Extending a lower bound as orbitals are added: 6 electrons in 6 orbitals of the molecule C[SiH](N)N

The molecule CH₈N₂Si (SMILES C[SiH](N)N, with its heavy atoms numbered from the left). Bond lengths in Å: C–Si 1.90; Si–N4 1.73; N4–H12 1.01. We keep 6 electrons in 6 localized RHF/cc-pVDZ orbitals, and freeze the other 36. Filled in the mean field: 1 = σ(N4–H12), 2 = σ(Si–N4), 3 = σ(C–Si). Empty: 4 = σ*(N4–H12), 5 = σ*(C–Si), 6 = σ*(Si–N4).

Let a_p and b_p remove an up and a down electron from orbital p, and E_pq = a_p†a_q + b_p†b_q. Then H = Σ h_pq E_pq + ½ Σ (pq|rs) (E_pq E_rs − δ_qr E_ps) is defined by these rounded integrals, with h_pq = h_qp and (pq|rs) = (qp|rs) = (rs|pq). Any others are set to zero. That can drop small repulsion integrals, apart from their mean field, which we add to h. With that and the rounding, this H is only a model of the active space. Energies are in millihartree.
h11 = −2908, h22 = −2952, h33 = −2138, h44 = −1863, h55 = −1465, h66 = −1683, h12 = −235, h13 = −15, h14 = −301, h15 = −24, h16 = 38, h23 = −74, h24 = −34, h25 = −37, h26 = 258, h35 = 72, h36 = −88, h45 = −1, h46 = 38, h56 = 172
(11|11) = 760, (11|22) = 483, (11|33) = 208, (11|44) = 677, (11|55) = 234, (11|66) = 346, (22|22) = 724, (22|33) = 273, (22|44) = 463, (22|55) = 318, (22|66) = 485, (33|33) = 608, (33|44) = 200, (33|55) = 473, (33|66) = 304, (44|44) = 667, (44|55) = 225, (44|66) = 334, (55|55) = 429, (55|66) = 325, (66|66) = 413
(12|12) = 26, (14|14) = 166, (16|16) = 11, (23|23) = 4, (24|24) = 25, (25|25) = 16, (26|26) = 98, (35|35) = 99, (36|36) = 13, (46|46) = 12, (56|56) = 31
(11|12) = 29, (11|14) = 49, (11|15) = 12, (11|24) = 29, (11|25) = 29, (11|26) = −107, (11|35) = −23, (11|36) = 20, (11|46) = 5, (11|56) = −49, (22|12) = 25, (22|14) = 123, (22|15) = 6, (22|16) = −18, (22|23) = 6, (22|24) = −11, (22|25) = 34, (22|26) = −112, (22|35) = −48, (22|36) = 27, (22|46) = 10, (22|56) = −69, (33|12) = 9, (33|14) = 13, (33|16) = −6, (33|25) = −30, (33|26) = 30, (33|35) = 64, (44|12) = 16, (44|14) = 15, (44|15) = 9, (44|24) = 19, (44|25) = 30, (44|26) = −106, (44|35) = −20, (44|36) = 18, (44|46) = 10, (44|56) = −47, (55|12) = 6, (55|14) = 28, (55|16) = −8, (55|25) = −21, (55|26) = 21, (55|35) = 27, (55|36) = 7, (55|56) = −9, (66|12) = 10, (66|14) = 77, (66|16) = −12, (66|23) = 4, (66|24) = −9, (66|25) = 14, (66|26) = −36, (66|35) = −44, (66|36) = 4, (66|46) = 9, (66|56) = −24
(12|14) = 12, (12|15) = 4, (12|16) = −12, (12|24) = 20, (12|26) = −10, (12|45) = 4, (12|46) = −12, (12|56) = −5, (14|24) = −10, (14|25) = 16, (14|26) = −51, (14|35) = −7, (14|36) = 4, (14|46) = 7, (14|56) = −16, (15|24) = 4, (16|24) = −10, (16|46) = 9, (23|25) = −5, (23|26) = 6, (23|35) = −10, (23|36) = 4, (23|56) = −6, (24|45) = 5, (24|46) = −14, (25|26) = −28, (25|36) = −4, (26|35) = −7, (26|36) = −4, (26|46) = −7, (26|56) = 20, (35|56) = 9, (36|56) = −16

We have numbered the empty orbitals roughly in order of falling occupation, from a preliminary diagonalization of the whole active space. We begin with orbitals 1 to 4, dropping every term of H that has another, and then bring back the others one at a time. H, E₀, the operators and the sums over orbitals always refer to the orbitals kept so far.

E₀ is the lowest energy of this finite-basis H for 6 electrons with total spin 0. ⟨H⟩ is linear in the moments γ_pq = ⟨E_pq⟩ and Γ(pq|rs) = ⟨E_pq E_rs⟩ − δ_qr γ_ps, the spin-free one- and two-electron reduced density matrices (RDMs). As H is real, we can take the state to be real, with γ_pq = γ_qp and Γ(pq|rs) = Γ(rs|pq) = Γ(qp|sr). Minimizing ⟨H⟩ over all values of the moments that meet a chosen set of necessary conditions is a semidefinite program, and gives a lower bound (the variational 2-RDM method, or bootstrap).

Our operators are the excitations E_pq, the triplet excitations M_pq = √6 b_p†a_q, the singlet pairs S_pq = b_q a_p + b_p a_q, the triplet pairs T_pq = √6 a_q a_p, the hole pairs S† and T†, and c_p = √2 a_p and c†. The square roots only clear fractions. Averaging a state over all directions of its spin leaves γ and Γ unchanged, so we always do so, for trial states too. Then γ and Γ determine the averages of our operators' products. Normal ordering gives
⟨E_pq†E_rs⟩ = δ_pr γ_qs + Γ(qp|rs)
⟨S_pq†S_rs⟩ = Γ(pr|qs) + Γ(ps|qr)
For holes, add 2δ_pq w_rs + 2δ_rs w_pq − δ_ps w_rq − δ_rq w_ps to each Γ(pq|rs), where w = δ − γ.

The N-representability conditions that we impose are:
- Sum rules, two for the number of electrons and one for the total spin: Σ γ_pp = 6, Σ_r Γ(pq|rr) = 5γ_pq and Σ_r Γ(pr|rq) = −γ_pq.
- Box bounds: 0 ≤ γ_pp ≤ 2, 0 ≤ Γ(pp|qq) ≤ 4, and any other γ is within ±1 and Γ within ±2.
- ⟨A†A⟩ ≥ 0 for each single operator A above.
- The square O†O has ⟨O†O⟩ ≥ 0 for every real combination O of the operators in a chosen basis, so that their moment matrix ⟨A†B⟩ is positive semidefinite. It has a block for each type of operator, and the constant 1 counts as type E. Complete blocks give the P (S, T), Q (S†, T†) and G (E, M) conditions. With only two holes, as at the start, Q alone would already be exact.

This H is small enough to diagonalize, so we do that first. To make a trial state, we take the main kets of the exact lowest state, and optimize and round their amplitudes. This trial state, which we don't normalize, gives an upper bound. In its kets, pq creates the singlet pair a_p†b_q† + a_q†b_p†, and pp creates a_p†b_p†.
ψ = 200|11 22 33⟩ − 18|22 33 44⟩ − 3|12 33 44⟩ − 2|11 33 44⟩
Its energy is U ≈ −10123.335, and its correlation energy, counted from its first ket, is 15.3. The orbitals hold 1.98, 2.00, 2.00 and 0.02 electrons. By the gap we mean U minus the lower bound, and by a gain or loss a rise or fall of the lower bound. We also solve with complete blocks beforehand, and use that bound and E₀ to judge our progress and decide when to stop.

We start with the operators that come nearest to annihilating ψ, those whose ⟨A†A⟩ in ψ is under 0.3 times its average over all states with this number and spin:
Block E: all but the constant, E11, E22, E33, E41, E42 and E43
Block M: all but M41, M42 and M43
Block S: S14, S24, S34, S44
Block S†: all but S44†
Block T: T14, T24, T34
Block c: c4
Block c†: all but c4†
The bound is then −10532.

At each step we look for single operators or small groups that would rule out the current minimizer, and shortlist them, mainly by cheap estimates that use ψ. We try each candidate by solving again, and keep the one that raises the bound most per operator. Those that we show or work through are picked afterwards: the winner, and a sample that favours large gains and violations. Choices are made before rounding, and ties or very near ties are broken arbitrarily. Gains, losses and computed bounds follow from the rounded gaps, so a very small gain or loss shows as zero. Moments, matrix entries, weights and other diagnostics are each rounded from unrounded values, so they can disagree in the last digits, or show as zero when small. Numbers are computed in floating point unless they are called proved. Proved bounds are rounded outwards, and the windows between them come from the printed numbers, as do percentages. By the minimizer we mean the optimal moments, taken near their analytic centre if they aren't unique.

The dual solution is a certificate: it writes ⟨H⟩ as the bound plus nonnegative terms, such as weighted squares. A term's slack is its value in ψ, so the slacks add up to the gap and show where the bound, or ψ, falls short. In a tight certificate, an operator's square can therefore have a large weight only if the operator nearly annihilates ψ. A certificate's split into squares isn't unique, so squares that we quote in different places can come from different splits. In tables, O combines the new operators, and perhaps some already in the basis, so that its square has a negative average at the minimizer.

Step 1. The gap is 409. We try 22 candidates, and show 6.
The off-diagonal moments that lower the minimizer's energy most, relative to ψ, are Γ(14|14) = −2 (−0.18 in ψ; coefficient 166 in ⟨H⟩, counting every term with this moment), Γ(11|24) = −2 (0.00 in ψ; coefficient 58 in ⟨H⟩), Γ(24|24) = −2 (−0.02 in ψ; coefficient 25 in ⟨H⟩) and Γ(14|24) = 2 (0.03 in ψ; coefficient −20 in ⟨H⟩).
add | O | ⟨O†O⟩ | in ψ | gain
E41 | E14 + 0.6 E41 | −1.7 | 0.52 | 347
M41 | M14 − 0.6 M41 | −5.0 | 1.5 | 359
S11 | S44 + 0.6 S11 | −3.4 | 1.0 | 316
S23 | S34 + 0.4 S23 | −0.48 | 0.34 | 2
S44† | S11† − S12† + S44† | −12 | 3.2 | 409
c2 | c4 + 0.4 c2 | −0.48 | 0.34 | 2
We keep S44†, which puts a singlet pair into σ*(N4–H12). To see why S11† and S44† go together, note that S11†|22 33 44⟩ = S44†|11 22 33⟩. These kets have amplitudes −18 and 200 in ψ, so they cancel in S11† + 0.09 S44†. Its square averages to 0 in ψ, against 0.032 for S11† alone. The new certificate has S44† in the square of S11† + 0.15 S22† − 0.12 S12† + 0.09 S44† + …, with weight 448, and its cross terms with S44† supply all of the coefficient 166 of Γ(14|14) in ⟨H⟩.

With 1 operator added, the gap is 0.034. We stop here, and accept this gap against the 0.034 that complete blocks would leave. We try removing each operator in turn, and drop 27 that add little. We keep these, with a gap of 0.035:
Block M: all but M12, M13, M14, M33, M41, M42 and M43
Block S†: all but S23† and S33†

The sum-of-squares certificate for the conditions that we chose, rounded to rational numbers and verified in exact arithmetic, proves E₀ ≥ −10123.371.

With the trial state, we have proved −10123.371 ≤ E₀ ≤ −10123.335, a window of 0.036, or 0.24% of ψ's correlation energy. Our earlier diagonalization gave E₀ ≈ −10123.370, so the lower bound is off by 0.001 and the upper by 0.035.

Now bring back orbital 5, σ*(C–Si). That can lower E₀, so the last lower bound need not hold.

As before, we first diagonalize H, solve with complete blocks, and make a trial state:
ψ = 500|11 22 33⟩ − 44|22 33 44⟩ − 35|11 22 55⟩ − 7|12 33 44⟩ − 6|11 33 44⟩ − 3|11 33 55⟩ − 3|14 25 33⟩ + 3|22 44 55⟩ − 2|11 23 55⟩ + 2|14 22 35⟩ + |12 33 45⟩
Its energy is U ≈ −10130.732, and its correlation energy, counted from its first ket, is 23. The orbitals hold 1.98, 2.00, 1.99, 0.02 and 0.01 electrons.

With the basis that we have, the bound is −12116.

No operator in the basis acts on the new orbital yet. So for as long as box bounds account for over 30% of the gap, we try whole classes of operators that do, and keep the class that gains most per operator if it closes at least a fifth of the gap. The gap is 1985.
Terms with most slack, taking at most one from each block: 157(2 + Γ(33|35)) has 314; 99(2 + Γ(35|35)) has 184.
Off the diagonal, the energy is lowered most by γ14 = 1.00 (0.00 in ψ; coefficient −602 in ⟨H⟩), Γ(33|35) = −2 (0.00 in ψ; coefficient 128 in ⟨H⟩), Γ(22|35) = 2 (0.00 in ψ; coefficient −96 in ⟨H⟩) and Γ(35|35) = −2 (−0.14 in ψ; coefficient 99 in ⟨H⟩).
add | gain
E15, E25, E35, E45 | 33
E15, E25, E35, E45, E51, E52, E53, E54, E55 | 587
E51, E52, E53, E54 | 0
M15, M25, M35, M45 | 1110
M15, M25, M35, M45, M51, M52, M53, M54, M55 | 1904
M51, M52, M53, M54 | 1180
S15, S25, S35, S45, S55 | 352
S15†, S25†, S35†, S45†, S55† | 768
T15, T25, T35, T45 | 6
T15†, T25†, T35†, T45† | 27
We keep M51, M52, M53 and M54.

The gap is 805.
Off the diagonal, the energy is lowered most by Γ(33|35) = −2 (0.00 in ψ; coefficient 128 in ⟨H⟩), Γ(35|35) = −2 (−0.14 in ψ; coefficient 99 in ⟨H⟩) and γ14 = 0.19 (0.00 in ψ; coefficient −602 in ⟨H⟩).
add | gain
E15, E25, E35, E45 | 18
E15, E25, E35, E45, E51, E52, E53, E54, E55 | 310
E51, E52, E53, E54 | 1
M15, M25, M35, M45 | 414
M15, M25, M35, M45, M55 | 724
S15, S25, S35, S45, S55 | 170
S15†, S25†, S35†, S45†, S55† | 411
T15, T25, T35, T45 | 10
T15†, T25†, T35†, T45† | 8
We keep M15, M25, M35, M45 and M55.

The gap is 80.5.
Slack in each block or other part of the certificate, leaving out any that rounds to zero: box bounds 60, single operators 2, M 15, S† 4.
Off the diagonal, the energy is lowered most by Γ(14|25) = −1.27 (−0.03 in ψ; coefficient 32 in ⟨H⟩), Γ(14|52) = −1.00 (0.00 in ψ; coefficient 32 in ⟨H⟩), Γ(14|35) = 1.07 (0.02 in ψ; coefficient −14 in ⟨H⟩) and Γ(35|35) = −0.29 (−0.14 in ψ; coefficient 99 in ⟨H⟩).
add | gain
E15, E25, E35, E45 | 0.0
E15, E25, E35, E45, E51, E52, E53, E54, E55 | 0.1
E51, E52, E53, E54 | 0.0
S15, S25, S35, S45, S55 | 0.0
S15†, S25†, S35†, S45†, S55† | 55.8
T15, T25, T35, T45 | 0.0
T15†, T25†, T35†, T45† | 0.5
We keep S15†, S25†, S35†, S45† and S55†.

Steps 1 to 5, showing only what we keep:
step | gap | add | O | ⟨O†O⟩ | in ψ | gain
1 | 24.69 | M41 | M35 − 0.2 M41 − 0.1 M53 | −0.16 | 0.24 | 6.88
2 | 17.81 | S33† | S15† − S33† | −0.49 | 0.035 | 4.56
3 | 13.25 | M14 | M14 − 0.5 M35 − 0.1 M41 | −0.032 | 0.0094 | 1.95
4 | 11.30 | M42 | M15 + 0.4 M24 − 0.07 M42 | −0.020 | 0.020 | 1.40
5 | 9.90 | S33, S55 | S55 + 0.1 S33 | −0.034 | 0.0039 | 1.71

If a square averages to −v at the minimizer, forcing it up to zero should raise the bound by about kv²/2, where k is its stiffness. A new operator often gains more than that, since it allows other squares too. One extra solve gives the stiffness of every square: 1/k = gᵀ(∇²Φ)⁻¹g, where g is the gradient of that average with respect to the independent moments, and Φ = −μ Σ log det is the interior-point solver's barrier, summed over the blocks and scalar inequalities, at the central path's point with μ = gap/200. These estimates can be a poor guide, so we leave them out at steps where box bounds account for much of the gap, and out of a step's table, or its set of worked examples, if that has an estimate far above the gap.

Step 6. The gap is 8.19. We try 24 candidates, and show 10.
(a) The minimizer has Γ(12|43) = −0.022 (0.000 in ψ; coefficient 0 in ⟨H⟩) and Γ(13|42) = −0.011 (0.000 in ψ; coefficient 0 in ⟨H⟩). For A = S14† and B = S23†,
⟨A†A⟩ = 2 − γ11 − γ44 + Γ(11|44) + Γ(14|41) = 0.000
⟨A†B⟩ = Γ(12|43) + Γ(13|42) = −0.032, ⟨B†B⟩ = 2 − γ22 − γ33 + Γ(22|33) + Γ(23|32) = 0.003
So O = A + B has ⟨O†O⟩ = −0.061, against 0.0006 in ψ.
Adding S23† would give the enlarged matrix the lowest eigenvalue −0.034, whose eigenvector's square has stiffness 0.12, which suggests a gain of less than 0.01. It gains 0.40.
(b) The minimizer has Γ(14|35) = 0.31 (0.02 in ψ; coefficient −14 in ⟨H⟩). For A = E14, B = E35, C = E41 and D = E53,
⟨A†A⟩ = γ44 + Γ(14|41) = 0.02
⟨A†B⟩ = Γ(14|53) = 0.016, ⟨B†B⟩ = γ55 + Γ(35|53) = 0.02
⟨A†C⟩ = Γ(14|14) = −0.20, ⟨B†C⟩ = Γ(14|35) = 0.31, ⟨C†C⟩ = γ11 + Γ(14|41) = 1.98
⟨A†D⟩ = Γ(14|35) = 0.31, ⟨B†D⟩ = Γ(35|35) = −0.17, ⟨C†D⟩ = Γ(14|53) = 0.02, ⟨D†D⟩ = γ33 + Γ(35|53) = 1.98
So O = A − B + 0.2C − 0.2D has ⟨O†O⟩ = −0.23, against 0.052 in ψ.
Adding E14, E35, E41 and E53 would give eigenvalue −0.12 and stiffness 310, so we expect 2.2. They gain 2.62.
Gains from other candidates: E14, E35 and E41 → 1.52; E14 and E53 → 0.46; E35 and E41 → 0.55; M12 → 0.10; M13 → 0.12; M43 → 0.15; S35 → 0.35; T12†, T13† and T45† → 0.66.
We keep E14, E35, E41 and E53.

Step 7. The gap is 5.57. We try 41 candidates, and show 9.
Slack by part: E 0.3, M 4.1, S 0.1, S† 1.1.
(a) The minimizer has Γ(14|25) = −0.20 (−0.03 in ψ; coefficient 32 in ⟨H⟩), γ11 = 1.98, γ44 = 0.025, γ55 = 0.021, Γ(14|14) = −0.20, Γ(14|41) = −0.003, Γ(14|52) = −0.008 and Γ(25|52) = −0.014. For O = E25 + 0.8 E14 + 0.2 E41,
⟨O†O⟩ = [γ55 + Γ(25|52)] + 0.64[γ44 + Γ(14|41)] + 0.04[γ11 + Γ(14|41)] + 1.6Γ(14|52) + 0.4Γ(14|25) + 0.32Γ(14|14) = 0.007 + 0.014 + 0.079 − 0.013 − 0.080 − 0.064 = −0.057, against 0.028 in ψ.
Adding E25 would give eigenvalue −0.037 and stiffness 1900, so we expect 1.3. It gains 2.40.
(b) The minimizer has Γ(25|25) = −0.056 (−0.01 in ψ; coefficient 16 in ⟨H⟩), Γ(35|35) = −0.149 (−0.139 in ψ; coefficient 99 in ⟨H⟩), Γ(22|22) = 1.99, Γ(23|23) = 0.00, Γ(33|33) = 1.97 and Γ(55|55) = 0.0113. For O = S55 + 0.08 S33 + 0.03 S22,
⟨O†O⟩ = 2Γ(55|55) + 0.0128Γ(33|33) + 0.0018Γ(22|22) + 0.32Γ(35|35) + 0.12Γ(25|25) + 0.0096Γ(23|23) = 0.0226 + 0.0252 + 0.0036 − 0.0477 − 0.0067 + 0.0000 = −0.0030, against 0.0029 in ψ.
Adding S22 would give eigenvalue −0.0031 and stiffness 32000, so we expect 0.15. It gains 0.23.
Gains from other candidates: E12 → 0.02; E52 → 2.27; M12 → 0.09; M13 → 0.11; S11, S12 and S44 → 1.24; S11 and S44 → 1.06; T23† and T35† → 0.37.
We keep E25, which moves an electron from σ*(C–Si) to σ(Si–N4). Since E25 puts an electron into the nearly full σ(Si–N4), it nearly annihilates ψ, and its square averages to only 0.0005 there. The new certificate has E25 in the square of E14 + 0.46 E25 + 0.11 E41 − 0.05 E35 + …, with weight 173, and its cross terms with E25 supply 18 of the coefficient 32 of Γ(14|25) in ⟨H⟩.

Step 8. The gap is 3.17. We try 40 candidates, and show 10.
Terms with most slack: the square of M21 − 0.82 M24 + 0.48 M54 − 0.25 M22 + … with weight 87 has 0.8; the square of S12† + 0.35 S15† + 0.18 S11† + 0.15 S14† + … with weight 256 has 0.6.
add | lowest eigenvector of the enlarged matrix | eigenvalue −v | eigenvector's square in ψ | k | kv²/2 | gain
E12 | 0.7 E35 − 0.7 E12 + 0.05 E53 + 0.03 E14 + … | −0.084 | 0.0079 | 1.7 | 0.01 | 0.03
E23 | 0.7 E25 + 0.5 E23 + 0.5 E14 − 0.2 E35 + … | −0.0016 | 0.0014 | 16000 | 0.02 | 0.06
E32 | 0.7 E35 − 0.5 E25 + 0.4 E32 + 0.06 E53 + … | −0.0023 | 0.0025 | 7000 | 0.02 | 0.02
E52 | 0.8 E14 + 0.6 E25 − 0.2 E35 + 0.04 E52 + … | −0.0029 | 0.0025 | 68000 | 0.29 | 0.34
E55 | 0.8 E14 + 0.5 E35 − 0.3 E25 + 0.2 E55 + … | −0.0017 | 0.0017 | 16000 | 0.02 | 0.03
M13 | 0.7 M25 + 0.7 M13 + 0.3 M24 + 0.09 M15 + … | −0.13 | 0.021 | 0.67 | 0.01 | 0.08
S11, S44 | S44 + 0.1 S11 + … | −0.028 | 0.0024 | 3700 | 1.5 | 0.99
S35 | 0.7 S55 + 0.7 S35 + 0.06 S33 | −0.015 | 0.0005 | 6400 | 0.72 | 0.53
T15†, T23† | 0.7 T23† − 0.7 T15† | −0.13 | 0.021 | 0.73 | 0.01 | 0.00
T23†, T35† | 0.7 T35† + 0.7 T23† | −0.021 | 0 | 1500 | 0.33 | 0.35
We keep S35, which takes a singlet pair from σ(C–Si) and σ*(C–Si). Since S35 takes an electron from the nearly empty σ*(C–Si), it nearly annihilates ψ, and its square averages to only 0.0004 there. The new certificate has S35 in the square of S55 + 0.18 S35 + 0.07 S33, with weight 137.

Step 9. The gap is 2.636. We try 42 candidates, and show 9.
add | eigenvector | −v | in ψ | k | kv²/2 | gain
E11, E33, E44 | 0.7 E25 + 0.4 E11 − 0.4 E33 + 0.4 E44 + … | −0.014 | 0.0039 | 4500 | 0.44 | 0.532
E12 | 0.8 E35 − 0.6 E12 + 0.06 E14 − 0.06 E25 + … | −0.030 | 0.0070 | 1.8 | 0.001 | 0.026
E52 | 0.8 E14 + 0.6 E25 − 0.2 E35 + 0.04 E52 + … | −0.0030 | 0.0024 | 62000 | 0.28 | 0.375
M13 | 0.7 M25 + 0.6 M13 + 0.3 M24 + 0.2 M23 + … | −0.048 | 0.017 | 0.73 | 0.001 | 0.017
S11, S44 | S44 + 0.09 S11 − 0.05 S55 + … | −0.020 | 0.0022 | 2500 | 0.50 | 0.522
S23 | S55 + 0.1 S35 + 0.07 S33 − 0.016 S23 | −0.00049 | 0.00031 | 65000 | 0.008 | 0.021
S25 | S55 + 0.2 S25 + 0.07 S33 − 0.03 S35 | −0.00057 | 0.00070 | 33000 | 0.005 | 0.016
S34 | S55 − 0.2 S34 + 0.1 S35 + 0.07 S33 | −0.00057 | 0.00069 | 29000 | 0.005 | 0.011
T23†, T35† | 0.7 T35† + 0.7 T23† | −0.022 | 0 | 1500 | 0.36 | 0.412
We keep E52, which moves an electron from σ(Si–N4) to σ*(C–Si). The new certificate has E52 in the square of E14 + 0.24 E25 + 0.1 E41 + 0.021 E52 + …, with weight 244, and its cross terms with E52 supply 10 of the coefficient 32 of Γ(14|25) in ⟨H⟩.

Step 10. The gap is 2.261. We try 40 candidates, and show 6.
Slack by part: single operators 0.07, E 0.23, M 1.08, S 0.05, S† 0.83.
add | eigenvector | −v | in ψ | k | kv²/2 | gain
E11, E33, E44, E55 | 0.5 E25 + 0.5 E44 + 0.4 E11 − 0.4 E33 + … | −0.022 | 0.0009 | 4400 | 1.1 | 1.452
E32 | 0.8 E35 − 0.5 E25 + 0.4 E32 + 0.06 E53 + … | −0.0028 | 0.0021 | 9100 | 0.036 | 0.044
M13 | 0.8 M25 + 0.6 M13 + 0.2 M23 + 0.1 M24 + … | −0.033 | 0.014 | 0.76 | <0.001 | 0.016
S11, S44 | S44 + 0.09 S11 − 0.04 S55 + … | −0.022 | 0.0023 | 2400 | 0.58 | 0.586
S23† | 0.8 S23† − 0.5 S15† − 0.3 S35† − 0.2 S14† + … | −0.015 | 0.0037 | 0.065 | <0.001 | 0.298
T23†, T35† | 0.7 T35† + 0.7 T23† | −0.026 | 0 | 1700 | 0.57 | 0.498
We keep E11, E33, E44 and E55. The sum E33 + E55 counts the electrons in σ(C–Si) and σ*(C–Si) together, and that number fluctuates much less than its parts: its variance is 0.00038 in ψ, against 0.019 for E33 alone. The new certificate has E33 in the square of E55 − 0.96 E44 − 0.95 E11 + 0.95 E33 − 0.27 E25 + …, with weight 88, and its cross terms with E33 supply −46 of the coefficient −60 of Γ(25|33) in ⟨H⟩.

With 31 operators added, the gap is 0.809. We stop here to keep the program small. We try removing each operator in turn, and drop S33, S35 and S55, which add little. The gap is then 0.810.

The sum-of-squares certificate for the conditions that we chose, rounded to rational numbers and verified in exact arithmetic, proves E₀ ≥ −10131.542.

With the trial state, we have proved −10131.542 ≤ E₀ ≤ −10130.731, a window of 0.811, or 3.5% of ψ's correlation energy. Our earlier diagonalization gave E₀ ≈ −10130.807, so the lower bound is off by 0.735 and the upper by 0.076.

Now bring back orbital 6, σ*(Si–N4).

As before, we first diagonalize H, solve with complete blocks, and make a trial state:
ψ = 500|11 22 33⟩ − 43|22 33 44⟩ − 34|11 22 55⟩ − 27|11 33 66⟩ + 8|14 26 33⟩ + 7|11 33 56⟩ − 6|11 33 44⟩ − 6|12 33 44⟩ − 3|11 22 66⟩ + 3|11 26 33⟩ − 3|11 33 55⟩ − 3|12 33 46⟩ + 3|22 44 55⟩ + 3|33 44 66⟩ − 2|11 23 55⟩ − 2|11 23 56⟩ − 2|11 23 66⟩ + 2|11 55 66⟩ − 2|12 33 66⟩ + 2|14 22 35⟩ − 2|14 25 33⟩ − 2|22 33 66⟩ + |12 33 45⟩ − |14 22 36⟩
Its energy is U ≈ −10140.469, and its correlation energy, counted from its first ket, is 32. The orbitals hold 1.98, 1.99, 1.99, 0.02, 0.01 and 0.01 electrons.

With the basis that we have, the bound is −14783.

The gap is 4643.
Slack by part: box bounds 4631, single operators 2, E 1, M 5, S† 4.
Terms with most slack: 166(2 + Γ(26|33)) has 335; 148(2 + Γ(26|55)) has 295; 108(2 − Γ(11|26)) has 214.
Off the diagonal, the energy is lowered most by Γ(22|26) = 2 (0.01 in ψ; coefficient −224 in ⟨H⟩), Γ(26|44) = 2 (0.00 in ψ; coefficient −212 in ⟨H⟩) and Γ(11|26) = 2 (0.02 in ψ; coefficient −214 in ⟨H⟩).
add | gain
E16, E26, E36, E46, E56 | 2676
E16, E26, E36, E46, E56, E61, E62, E63, E64, E65, E66 | 3654
E61, E62, E63, E64, E65 | 2321
M16, M26, M36, M46, M56 | 2781
M16, M26, M36, M46, M56, M61, M62, M63, M64, M65, M66 | 4561
M61, M62, M63, M64, M65 | 2893
S16, S26, S36, S46, S56, S66 | 282
S16†, S26†, S36†, S46†, S56†, S66† | 2445
T16, T26, T36, T46, T56 | 13
T16†, T26†, T36†, T46†, T56† | 11
We keep M61, M62, M63, M64 and M65.

The gap is 1750.
Off the diagonal, the energy is lowered most by Γ(22|56) = 1.98 (0.00 in ψ; coefficient −138 in ⟨H⟩), γ26 = −0.45 (0.01 in ψ; coefficient 516 in ⟨H⟩) and Γ(11|26) = 1.03 (0.02 in ψ; coefficient −214 in ⟨H⟩).
add | gain
E16, E26, E36, E46, E56 | 932
E16, E26, E36, E46, E56, E61, E62, E63, E64, E65, E66 | 1518
E61, E62, E63, E64, E65 | 578
M16, M26, M36, M46, M56 | 1394
M16, M26, M36, M46, M56, M66 | 1668
S16, S26, S36, S46, S56, S66 | 219
S16†, S26†, S36†, S46†, S56†, S66† | 1051
T16, T26, T36, T46, T56 | 46
T16†, T26†, T36†, T46†, T56† | 12
We keep M16, M26, M36, M46 and M56.

The gap is 356.
Terms with most slack: 64(2 − Γ(23|36)) has 128; the square of M21 + 0.36 M61 + 0.32 M64 + 0.25 M24 + … with weight 116 has 90.
Off the diagonal, the energy is lowered most by Γ(11|26) = 1.29 (0.02 in ψ; coefficient −214 in ⟨H⟩), γ26 = −0.25 (0.01 in ψ; coefficient 516 in ⟨H⟩) and Γ(26|33) = −1.45 (0.02 in ψ; coefficient 60 in ⟨H⟩).
add | gain
E16, E26, E36, E46, E56 | 325
E16, E26, E36, E46, E56, E61, E62, E63, E64, E65, E66 | 339
E61, E62, E63, E64, E65 | 287
M66 | 274
S16, S26, S36, S46, S56, S66 | 222
S16†, S26†, S36†, S46†, S56†, S66† | 258
T16, T26, T36, T46, T56 | 31
T16†, T26†, T36†, T46†, T56† | 14
We keep M66, which flips the spin in σ*(Si–N4).

Steps 1 to 8, showing only what we keep:
step | gap | add | O | ⟨O†O⟩ | in ψ | gain
1 | 81.6 | E26 | E26 − 0.7 E11 + 0.7 E33 | −0.61 | 0.034 | 45.0
2 | 36.6 | E62 | E14 − E26 − 0.3 E62 + 0.2 E41 | −0.12 | 0.10 | 11.7
3 | 24.94 | S66† | S33† + 0.9 S22† + 0.2 S66† + 0.1 S55† | −0.13 | 0.089 | 4.13
4 | 20.81 | E36 | E36 + 0.2 E41 | −0.073 | 0.076 | 3.90
5 | 16.91 | S56† | S22† − 0.1 S56† + 0.1 S66† + 0.05 S44† | −0.024 | 0.025 | 2.37
6 | 14.54 | M12 | M12 + M26 | −0.63 | 0.065 | 2.06
7 | 12.48 | E66 | E44 − E66 + 0.65 E11 − 0.65 E33 | −0.036 | 0.026 | 2.18
8 | 10.30 | 1 | E44 + 0.8 E11 − 0.4 E66 − 1.6 | −0.0057 | 0.0044 | 1.65

Step 9. The gap is 8.65. We try 30 candidates, and show 9.
Terms with most slack: the square of M14 − 0.28 M22 − 0.24 M26 + 0.24 M16 + … with weight 76 has 1.3; the square of E14 − 0.85 E26 − 0.54 E33 + 0.65 + … with weight 203 has 0.9.
Off the diagonal, the energy is lowered most by γ12 = 0.010 (0.003 in ψ; coefficient −470 in ⟨H⟩), Γ(35|35) = −0.165 (−0.135 in ψ; coefficient 99 in ⟨H⟩), Γ(26|26) = −0.132 (−0.108 in ψ; coefficient 98 in ⟨H⟩) and Γ(14|26) = 0.096 (0.075 in ψ; coefficient −102 in ⟨H⟩).
add | eigenvector | −v | in ψ | k | kv²/2 | gain
E12 | 0.7 E36 + 0.6 E12 + 0.2 E35 − 0.2 E44 + … | −0.044 | 0.010 | 4.0 | <0.01 | 0.24
E31 | 0.5 E26 − 0.5 E31 − 0.4 E36 − 0.4 E35 + … | −0.0024 | 0.0082 | 1200 | <0.01 | 0.02
E46 | 0.6 E46 − 0.4 E33 + 0.4 E11 − 0.4 E55 + … | −0.015 | 0.0040 | 3100 | 0.35 | 0.48
E56 | 0.7 E14 − 0.6 E56 − 0.2 E33 + 0.2 E11 + … | −0.014 | 0.0042 | 4200 | 0.41 | 1.36
E65 | 0.6 E65 − 0.4 E36 − 0.4 E14 + 0.4 E33 + … | −0.0085 | 0.0082 | 5100 | 0.18 | 1.12
M13 | 0.7 M13 + 0.5 M24 − 0.4 M26 − 0.2 M25 + … | −0.11 | 0.023 | 1.3 | 0.01 | 0.27
S23† | 0.7 S23† − 0.7 S14† − 0.2 S11† + 0.2 S15† + … | −0.032 | 0.0048 | 16 | 0.01 | 0.13
S26† | 0.7 S26† − 0.5 S14† − 0.4 S25† − 0.2 S11† + … | −0.0082 | 0.0029 | 7200 | 0.24 | 0.40
T14, T16, T24 | 0.6 T14 + 0.6 T16 − 0.5 T24 | −0.029 | 0.0064 | 1000 | 0.42 | 0.48
We keep E56, which moves an electron from σ*(Si–N4) to σ*(C–Si). The new certificate has E56 in the square of E33 + 0.94 E55 + 0.29 E56 − 0.16 E14 − 3.08 + …, with weight 304, and its cross terms with E56 supply −28 of the coefficient −32 of Γ(14|65) in ⟨H⟩.

Step 10. The gap is 7.29. We try 31 candidates, and show 9.
add | eigenvector | −v | in ψ | k | kv²/2 | gain
E43 | 0.9 E26 + 0.3 E36 − 0.1 E25 − 0.03 E43 + … | −0.0020 | 0.0031 | 3400 | 0.01 | 0.02
E46 | 0.6 E46 − 0.5 E55 − 0.4 E33 + 0.3 E11 + … | −0.017 | 0.0038 | 2900 | 0.42 | 0.47
E63 | 0.8 E14 + 0.4 E36 − 0.3 E26 + 0.06 E63 + … | −0.0073 | 0.0079 | 14000 | 0.37 | 0.54
E64 | 0.6 E64 − 0.5 E55 − 0.4 E33 + 0.4 E11 + … | −0.012 | 0.0065 | 3700 | 0.27 | 0.45
M13 | 0.6 M13 − 0.6 M36 − 0.3 M26 + 0.3 M24 + … | −0.11 | 0.022 | 1.2 | 0.01 | 0.22
S16† | 0.7 S33† + 0.7 S16† − 0.1 S24† + 0.06 S55† + … | −0.064 | 0.0087 | 2.2 | <0.01 | 0.04
S23† | 0.7 S23† − 0.6 S14† − 0.4 S11† + 0.1 S12† + … | −0.018 | 0.0051 | 16 | <0.01 | 0.06
S26† | 0.7 S26† − 0.6 S14† + 0.2 S33† − 0.2 S25† + … | −0.0064 | 0.0024 | 5700 | 0.12 | 0.15
T14, T16, T24 | 0.6 T14 + 0.6 T16 − 0.5 T24 | −0.034 | 0.0060 | 1100 | 0.64 | 0.51
We keep E63, which moves an electron from σ(C–Si) to σ*(Si–N4).

Step 11. The gap is 6.75. We try 31 candidates.
As a check, we then solve for each operator not yet in block E, with these gains: E12 → 0.35; E13 → 0.01; E15 → 0.03; E16 → 0.02; E21 → 0.02; E22 → 0.00; E23 → 0.02; E24 → 0.04; E31 → 0.02; E32 → 0.15; E34 → 0.04; E42 → 0.41; E43 → 0.01; E45 → 0.04; E46 → 0.48; E51 → 0.00; E54 → 0.02; E61 → 0.05; E64 → 0.46; E65 → 0.35.
And for each not yet in block M: M13 → 0.05; M33 → 0.00; M43 → 0.02.
And for each not yet in block S†: S16† → 0.04; S23† → 0.02; S26† → 0.12; S36† → 0.02; S46† → 0.60.
The best of these is also the best of our candidates. We keep S46†, which puts a singlet pair into σ*(N4–H12) and σ*(Si–N4). Note that S12†|14 26 33⟩ = S46†|11 22 33⟩ and S12†|12 33 46⟩ = −2 S46†|11 22 33⟩. In ψ, |14 26 33⟩, |12 33 46⟩ and |11 22 33⟩ have amplitudes 8, −3 and 500, so they cancel in S12† − 0.028 S46†. Its square averages to 0.00082 in ψ, against 0.0024 for S12† alone. The new certificate has S46† in the square of S12† − 0.06 S46† + 0.05 S24† + 0.05 S11† + …, with weight 133, and its cross terms with S46† supply −16 of the coefficient −102 of Γ(14|26) in ⟨H⟩.

Step 12. The gap is 6.15. We try 31 candidates, and show 8.
Slack by part: E 1.3, M 3.5, S† 1.4.
Terms with most slack: the square of S22† − 0.53 S12† + 0.39 S33† + 0.27 S11† + … with weight 82 has 0.8; the square of M14 − 0.85 M22 − 0.72 M12 + 0.52 M11 + … with weight 22 has 0.8; the square of E26 − 0.98 E14 + 0.65 E33 + 0.61 E55 + … with weight 155 has 0.5.
Off the diagonal, the energy is lowered most by γ12 = 0.009 (0.003 in ψ; coefficient −470 in ⟨H⟩), Γ(14|14) = −0.186 (−0.170 in ψ; coefficient 166 in ⟨H⟩) and Γ(26|26) = −0.133 (−0.108 in ψ; coefficient 98 in ⟨H⟩).
add | eigenvector | −v | in ψ | k | kv²/2 | gain
E15 | 0.6 E15 − 0.5 E36 + 0.4 E25 + 0.3 E44 + … | −0.0042 | 0.0020 | 720 | 0.01 | 0.03
E46 | 0.6 E46 − 0.4 E55 − 0.4 E33 + 0.3 E11 + … | −0.013 | 0.0038 | 2700 | 0.23 | 0.37
E65 | 0.7 E14 − 0.6 E65 − 0.2 E56 + 0.2 E36 + … | −0.0084 | 0.0048 | 3800 | 0.13 | 0.38
M13 | 0.7 M36 − 0.7 M13 + 0.3 M26 − 0.1 M24 + … | −0.20 | 0.024 | 0.74 | 0.01 | 0.08
S16† | 0.7 S33† + 0.7 S16† + 0.05 S55† − 0.04 S24† + … | −0.13 | 0.009 | 1.6 | 0.01 | 0.03
S23† | 0.7 S23† − 0.6 S14† + 0.2 S15† + 0.2 S22† + … | −0.011 | 0.0040 | 17 | <0.01 | 0.04
S26† | 0.7 S26† − 0.5 S14† + 0.3 S33† − 0.3 S35† + … | −0.0082 | 0.0020 | 5000 | 0.17 | 0.23
T14, T24, T26 | 0.7 T26 − 0.6 T14 + 0.4 T24 | −0.030 | 0.0050 | 1100 | 0.50 | 0.41
We keep E65, which moves an electron from σ*(C–Si) to σ*(Si–N4).

Steps 13 and 14, showing only what we keep:
step | gap | add | O | ⟨O†O⟩ | in ψ | gain
13 | 5.77 | E46 | E46 − 0.7 E55 + 0.6 E11 − 0.6 E33 + 0.6 E44 | −0.035 | 0.010 | 0.58
14 | 5.19 | E12 | E46 − 0.8 E12 | −0.012 | 0.0063 | 0.56

With 25 operators added, the gap is 4.63. We stop here to keep the program small. We try removing each operator in turn, and drop M34, M63, S13†, S24† and S34†, which add little. The gap is then 4.73.

The sum-of-squares certificate for the conditions that we chose, rounded to rational numbers and verified in exact arithmetic, proves E₀ ≥ −10145.20. These are some of its main squares:
weight | operator | slack
419 | E14 − 0.2 E33 − 0.18 E26 + 0.74 + … | 0.34
344 | E44 + 0.98 E11 + 0.18 E33 − 2.31 + … | 0.27
325 | E33 + 0.98 E55 + 0.22 E35 − 2.01 + … | 0.27
156 | S22† + 0.07 S11† + 0.07 S66† + 0.06 S14† + … | 0.32
91 | M14 − 0.26 M24 + 0.13 M16 − 0.1 M21 + … | 0.26
The sum E11 + E44 counts the electrons in σ(N4–H12) and σ*(N4–H12) together, and that number fluctuates much less than its parts: its variance is 0.00094 in ψ, against 0.032 for E44 alone.

With the trial state, we have proved −10145.20 ≤ E₀ ≤ −10140.46, a window of 4.74, or 15% of ψ's correlation energy. Our earlier diagonalization gave E₀ ≈ −10140.69, so the lower bound is off by 4.51 and the upper by 0.23.

Here is a summary, with the gaps that complete blocks would leave, alone and with the T1 and T2 conditions (⟨O†O + OO†⟩ ≥ 0 for every cubic O):
orbitals | operators kept | gap | with P, Q and G | with T1 and T2 too
4 | 17 | 0.035 | 0.034 | 0.034
5 | 45 | 0.810 | 0.230 | 0.076
6 | 65 | 4.73 | 1.603 | 0.225